Exactly solvable pieces for the spin-1 Heisenberg model on the J₁–J₂ honeycomb lattice, J = (1, 1/3)

Spins 1 sit on the infinite J₁–J₂ honeycomb lattice. Its 2D cell has two sites (A1, A2), and A2(−1,0) is A2 shifted by (−1,0) cells. Each cell's nine bonds form two symmetry classes:
class 1, J₁ = 1: A1–A2, A1–A2(−1,0), A1–A2(0,−1) (first neighbours, making a connected net)
class 2, J₂ = 1/3: A1–A1(1,0), A1–A1(0,1), A1–A1(1,−1), A2–A2(1,0), A2–A2(0,1), A2–A2(1,−1) (second neighbours, making separate nets)
H = Σ J Sᵢ·Sⱼ counts each bond once, with ħ = 1. Bound the ground-state energy per site, e.

Decimal bounds are rounded outwards (lower ones down, upper ones up). Gaps and percentages come from the printed numbers.

Let cₖ be the mean of ⟨S·S⟩ over class k. The classes have 3/2 and 3 bonds per site, so e = (3/2)c₁ + c₂. An operator inequality on a small piece, averaged over its symmetry copies, constrains c₁ and c₂ in any state. Minimizing e under such constraints gives a lower bound. A piece's sites are numbered as listed, and a sum of spins shares its letter with its quantum number.

Single bonds allow −2 ≤ c₁, c₂ ≤ 1, so e ≥ −5, with the optimum c = (−2, −2).

Stars.
(a) On the four-arm star {A1, A2, A1(1,0), A2(−1,0), A2(0,−1)}, K = S₂+S₃+S₄+S₅ and T = S₁+K give S₁·K = (1/2)T(T+1) − (1/2)K(K+1) − 1, with minimum −5 at (K, T) = (4, 3) (next −4 at (3, 2), then −3 at (2, 1)). Its bonds 1–2, 1–4, 1–5 (class 1) and 1–3 (class 2) give 3c₁ + c₂ ≥ −5, which the last optimum's −8 violates.
(b) On the nine-arm star {A1, A2, A1(1,0), A1(−1,0), A1(0,1), A1(0,−1), A2(−1,0), A2(0,−1), A1(1,−1), A1(−1,1)}, K = S₂+…+S₁₀ and T = S₁+K give S₁·K = (1/2)T(T+1) − (1/2)K(K+1) − 1, with minimum −10 at (K, T) = (9, 8) (next −9 at (8, 7), then −8 at (7, 6)). Its bonds 1–2, 1–7, 1–8 (class 1) and 1–3, 1–4, 1–5, 1–6, 1–9, 1–10 (class 2) give 3c₁ + 6c₂ ≥ −10, which the last optimum's −18 violates.
By (a) and (b), e = (2/5)(3c₁ + c₂) + (1/10)(3c₁ + 6c₂) ≥ −2 − 1 = −3, now at c = (−4/3, −1).

Simplices.
(c) On the tetrahedron {A1, A2, A1(1,0), A1(0,1)}, T = S₁+S₂+S₃+S₄ gives S₁·S₂ + S₁·S₃ + S₁·S₄ + S₂·S₃ + S₂·S₄ + S₃·S₄ = (1/2)T(T+1) − 4, with minimum −4 at T = 0 (next −3 at 1, then −1 at 2). Its bonds 1–2, 2–3, 2–4 (class 1) and 1–3, 1–4, 3–4 (class 2) give 3c₁ + 3c₂ ≥ −4, which the last optimum's −7 violates.
The new optimum also rests on a piece of an earlier kind.
(d) On the three-arm star {A1, A2, A2(−1,0), A2(0,−1)}, K = S₂+S₃+S₄ and T = S₁+K give S₁·K = (1/2)T(T+1) − (1/2)K(K+1) − 1, with minimum −4 at (K, T) = (3, 2) (next −3 at (2, 1), then −2 at (1, 0)). Its three bonds of class 1 give 3c₁ ≥ −4, which the last optimum's −4 just meets.
By (d) and (c), e = (1/6)(3c₁) + (1/3)(3c₁ + 3c₂) ≥ −2/3 − 4/3 = −2, now at c = (−4/3, 0).

Complete multipartite pieces gain nothing, as c = (−4/3, 0) still satisfies all 3 inequalities kept for these pieces, which aren't listed here.

Pieces with weighted inner bonds.
(e) On the tetrahedron {A1, A2, A2(−1,0), A2(0,−1)}, K = S₂+S₃+S₄ and T = S₁+K give 2S₁·K + S₂·S₃ + S₂·S₄ + S₃·S₄ = T(T+1) − (1/2)K(K+1) − 5, with minimum −6 at (K, T) = (1, 0) and (2, 1) (next −5 at (3, 2), then −4 at (1, 1)). Its bonds 1–2, 1–3, 1–4 (class 1) and 2–3, 2–4, 3–4 (class 2), counted with their weights, give 6c₁ + 3c₂ ≥ −6, which the last optimum's −8 violates.
(f) On the 6-site piece {A1, A2, A1(1,0), A1(0,1), A2(−1,0), A2(0,−1)}, K = S₁+S₂, L = S₃+S₄, M = S₅+S₆, N = L+M and T = K+N give 3K·N + 3S₅·S₆ + 3S₃·S₄ + 4S₁·S₂ = (3/2)T(T+1) − (3/2)N(N+1) + (3/2)M(M+1) + (3/2)L(L+1) + (1/2)K(K+1) − 20, with minimum −20 at (K, L, M, N, T) = (0, 0, 0, 0, 0), (2, 1, 1, 2, 0), (2, 1, 2, 3, 1) and (2, 2, 2, 4, 2) (next −19 at (1, 0, 1, 1, 0) and (1, 1, 1, 2, 1)), up to swapping like groups of sites. Its five class-1 and six class-2 bonds, counted with their weights, give 16c₁ + 18c₂ ≥ −20, which the last optimum's −64/3 violates.
By (e) and (f), e = (11/60)(6c₁ + 3c₂) + (1/40)(16c₁ + 18c₂) ≥ −11/10 − 1/2 = −8/5, now at c = (−4/5, −2/5).

Trial states give upper bounds.
Point the spins in a plane, with A1 at 0°, A2 at 105°, and turn them by 210° and 285° per cell along the two axes. Then c₁ = (2/3)cos 105° + (1/3)cos 180° and c₂ = (2/3)cos 75° + (1/3)cos 150°, so e ≤ −0.8749.
Put A2 down and A1 up, reversing with each step along the second axis. Then 2 of 3 and 4 of 6 bonds are antiparallel, so c = (−1/3, −1/3) and e ≤ −5/6 < −0.8333.
On each antiparallel bond of class 1, with i up and j down, now apply exp(−2iθ SˣᵢSʸⱼ), and write s = sin θ, u = cos θ. These gates commute, and a partner of spin S shortens a site's mean spin by u^(2S). Summing 2S over a site's partners gives m = 4. With g = uᵐ⁻¹, a gated bond's ⟨S·S⟩ is multiplied by gᵢgⱼ + s(gᵢ + gⱼ), and any other's by u^(2S) for each partner that its ends don't share:
  c₁ = −(2/3)u⁶ + (1/3)u⁸ − (4/3)su³
  c₂ = (1/3)u⁴ − (2/3)u⁸
At s = 0.27, c ≈ (−0.60634, −0.20601) and e ≤ −1.1155.
Or isolate the bond {A1, A2}, repeated in every cell. Rotation-averaged ground states make all other bonds vanish. So e ≤ (−2)/2 = −1.

Each row keeps the pieces above it, except in the last column. Gaps run from the exact fractions above to the −1.1155 of the gated state, relative to its magnitude.
pieces added | inequalities kept for these pieces (the strongest for each left side) | e ≥ | gap | e ≥ from these and single bonds
single bonds | 4 | −5.0000 | 348% | −5.0000
stars | 7 | −3.0000 | 169% | −3.0000
simplices | 3 | −2.0000 | 79% | −2.1667
complete multipartite pieces | 3 | −2.0000 | 79% | −3.5000
pieces with weighted inner bonds | 81 | −1.6000 | 43% | −1.6000
The last column also rests on:
  2c₁ + c₂ ≥ −3, from equal weights on the triangle {A1, A2, A1(1,0)}
  4c₁ + 4c₂ ≥ −10, from equal weights on the complete bipartite graph of 2 + 4 sites {A1, A2, A1(1,0), A1(0,1), A2(−1,0), A2(0,−1)}
  for simplices, e = (1/2)(2c₁ + c₂) + (1/6)(3c₁ + 3c₂) ≥ −3/2 − 2/3 = −13/6
  for complete multipartite pieces, e = (1/2)c₁ + (1/4)(4c₁ + 4c₂) ≥ −1 − 5/2 = −7/2
Of the inequalities kept in all rows together, 86 aren't printed above, as no bound in the table needs them.

So −1.6000 ≤ e ≤ −1.1155. The gated state leaves slack 1.7439 in (e) and 6.5904 in (f). Multiplied by 11/60 and 1/40, that is 66% and 34% of the gap of 0.4845. With e ≤ −1.1155, single bonds and the lettered inequalities force −1.334 ≤ c₁ ≤ −0.007; −1.105 ≤ c₂ ≤ 0.885.

Varying J₂ alone also uses:
  9c₁ + 3c₂ ≥ −9, from weights 3 (1–2, 1–3, 1–4) and 1 (2–3, 2–4, 3–4) on the tetrahedron {A1, A2, A2(−1,0), A2(0,−1)}
  15c₂ ≥ −11, from weights 2 (1–2, 1–3, 1–4, 1–5, 1–6, 1–7) and 1 (2–3, 4–5, 6–7) on the three-triangle windmill {A1, A1(1,0), A1(0,1), A1(−1,0), A1(−1,1), A1(0,−1), A1(1,−1)}
The bound is then a broken line:
J₂ | optimal c | e ≥
0 to 1/6 | (−4/3, 1) | −2 + 3J₂
1/6 to 1/4 | (−1, 0) | −3/2
1/4 to 9/16 | (−4/5, −2/5) | −6/5 − (6/5)J₂
9/16 to 2 | (−17/40, −11/15) | −51/80 − (11/5)J₂